One electron in C₂H₂¹³⁺, with neighbouring nuclei 0.5 bohr apart

Nuclei of charges 6, 1, 6 and 1 are fixed in order round a square of side 0.5 bohr. In atomic units and in the continuum, an electron has h = −∇²/2 − Σ Zₖ/rₖ. Bound its lowest level E.

Final and intermediate bounds are rounded outwards (lower ones down, upper ones up), with their coefficients rounded in the safe direction and distances between nuclei down. Gaps come from the printed bounds.

1. The united atom. With kinetic shares 3/7, 1/14, 3/7, 1/14, h is an average of atoms of charge 14, so E ≥ −14²/2 = −98.

2. One function on each nucleus. With K = (κ² − ∇²)/2, each 1/rₖ is K/κ on e^(−κrₖ) and at most K/(2κ) on its K-orthogonal complement (Coulomb Sturmians). In K's inner product their normalized overlap is S = (1 + κd)e^(−κd) at distance d. So h's nth level is at least −κ²/2 if Σ Zₖ + λₙ ≤ 2κ, where λₙ is the nth largest eigenvalue of SₖₗZₗ.
At κ = 10.1, S is at most 0.0388 (d = 0.5) and 0.0065 (d = 0.5√2), and λ₁ is at most the largest row sum with the weights 1, 0.092, 1, 0.092:
nuclei 1 and 3: 6 + 0.184·0.0388 + 6·0.0065 ≤ 6.047
nuclei 2 and 4: 1 + (12·0.0388 + 0.092·0.0065)/0.092 ≤ 6.068
As 14 + 6.068 ≤ 2·10.1, E ≥ −10.1²/2 ≥ −51.01.

3. A ball around each nucleus. For any vector field F, −∇² ≥ div F − F². Take F outward, of size Z(1 − x²) with x = r/a, in disjoint balls of radius a, and zero outside. In a ball that leaves the potential −W, with W ≤ Z²(1 − x²)²/2 + 2Zx/a + Σ Zₖ/(dₖ − ax), summed over the other nuclei at distances dₖ. That sum is convex, so it lies below its chord. The resulting quartic is convex for x ≥ 0.6, and below that x² − x⁴/2 ≥ 0.82x². Outside the balls the attraction is harmonic, so it peaks on a surface, where it's below W. Hence E ≥ −max W.
Nuclei 1 and 3, a = 0.325: the chord runs from 2/0.5 + 6/0.7071 ≤ 12.49 to 2/0.175 + 6/0.3821 ≤ 27.14, so
W ≤ 30.49 + 51.58x − 36x² + 18x⁴ ≤ max(30.49 + 0.6·51.58 − 0.36·29.52, 64.07) = 64.07.
Nuclei 2 and 4, a = 0.175: the chord runs from 12/0.5 + 1/0.7071 ≤ 25.42 to 12/0.325 + 1/0.5321 ≤ 38.81, so
W ≤ 25.92 + 24.82x − x² + x⁴/2 ≤ max(25.92 + 0.6·24.82 − 0.36·0.82, 50.24) = 50.24.
So E ≥ −64.07.

4. A trial state. Put e^(−s) at nucleus 1, with s = 6r. Its kinetic energy is (1/2)·6², and its potential is 6·v(s), with v = 1/s − (1/s + 1)e^(−2s).
Charge 6 at the centre: v = 1.
Charge 2 at distance 0.5: s = 3 and v ≥ 0.33002.
Charge 6 at distance 0.5√2: s ≤ 4.2427 and v ≥ 0.23544.
So E ≤ (1/2)·6² − 6·(6 + 2·0.33002 + 6·0.23544) ≤ −30.43.

Result: −51.01 ≤ E ≤ −30.43. Relative to the trial state's total binding, 30.43, the gaps are 222% (united atom), 67.6% (Sturmians) and 111% (balls). A Gaussian basis gives −32.29 (uncertified), 18.72 above the lower bound and 1.86 below the upper. The nuclei repel by 24/0.5 + 37/(0.5√2) ≥ 100.32, so the total is at least 49.31, above the −18 of separated nuclei.

Second case. Nuclei of charges 6, 1, 6 and 1 are fixed in order round a square of side 0.8 bohr.

1. The united atom. As in the last case.

2. One function on each nucleus.
At κ = 10.1, S is at most 0.0029 (d = 0.8) and 0.0002 (d = 0.8√2), and λ₁ is at most the largest row sum with the weights 1, 0.01, 1, 0.01:
nuclei 1 and 3: 6 + 0.02·0.0029 + 6·0.0002 ≤ 6.002
nuclei 2 and 4: 1 + (12·0.0029 + 0.01·0.0002)/0.01 ≤ 4.481
As 14 + 6.002 ≤ 2·10.1, E ≥ −10.1²/2 ≥ −51.01.

3. A ball around each nucleus.
Nuclei 1 and 3, a = 0.52: the chord runs from 2/0.8 + 6/1.131 ≤ 7.806 to 2/0.28 + 6/0.611 ≤ 16.97, so
W ≤ 25.806 + 32.25x − 36x² + 18x⁴ ≤ max(25.806 + 32.25²/(4·29.52), 40.056) ≤ 40.06.
Nuclei 2 and 4, a = 0.28: the chord runs from 12/0.8 + 1/1.131 ≤ 15.89 to 12/0.52 + 1/0.851 ≤ 24.26, so
W ≤ 16.39 + 15.52x − x² + x⁴/2 ≤ max(16.39 + 0.6·15.52 − 0.36·0.82, 31.41) = 31.41.
So E ≥ −40.06.

4. A trial state. Put e^(−s) at nucleus 1, with s = 6r. Its kinetic energy is (1/2)·6², and its potential is 6·v(s), with v = 1/s − (1/s + 1)e^(−2s).
Charge 6 at the centre: v = 1.
Charge 2 at distance 0.8: s = 4.8 and v ≥ 0.20825.
Charge 6 at distance 0.8√2: s ≤ 6.7883 and v ≥ 0.14731.
So E ≤ (1/2)·6² − 6·(6 + 2·0.20825 + 6·0.14731) ≤ −25.80.

Result: −40.06 ≤ E ≤ −25.80. Relative to the trial state's total binding, 25.80, the gaps are 280% (united atom), 97.7% (Sturmians) and 55.3% (balls). The nuclei repel by 24/0.8 + 37/(0.8√2) ≥ 62.70, so the total is at least 22.64, above the −18 of separated nuclei.

Third case. Nuclei of charges 6, 1, 6 and 1 are fixed in order round a square of side 1.65 bohr.

1. The united atom. As in the last case.

2. A ball around each nucleus.
Nuclei 1 and 3, a = 1.0725: the chord runs from 2/1.65 + 6/2.333 ≤ 3.784 to 2/0.5775 + 6/1.2605 ≤ 8.224, so
W ≤ 21.784 + 15.63x − 36x² + 18x⁴ ≤ max(21.784 + 15.63²/(4·29.52), 19.414) ≤ 23.86.
Nuclei 2 and 4, a = 0.5775: the chord runs from 12/1.65 + 1/2.333 ≤ 7.702 to 12/1.0725 + 1/1.7555 ≤ 11.76, so
W ≤ 8.202 + 7.522x − x² + x⁴/2 ≤ max(8.202 + 0.6·7.522 − 0.36·0.82, 15.224) ≤ 15.23.
So E ≥ −23.86.

3. A trial state. Put e^(−s) at nucleus 1, with s = 6r. Its kinetic energy is (1/2)·6², and its potential is 6·v(s), with v = 1/s − (1/s + 1)e^(−2s).
Charge 6 at the centre: v = 1.
Charge 2 at distance 1.65: s = 9.9 and v ≥ 0.10101.
Charge 6 at distance 1.65√2: s ≤ 14.001 and v ≥ 0.071423.
So E ≤ (1/2)·6² − 6·(6 + 2·0.10101 + 6·0.071423) ≤ −21.78.

Result: −23.86 ≤ E ≤ −21.78. Relative to the trial state's total binding, 21.78, the gaps are 350% (united atom) and 9.6% (balls). The nuclei repel by 24/1.65 + 37/(1.65√2) ≥ 30.40, so the total is at least 6.54, above the −18 of separated nuclei.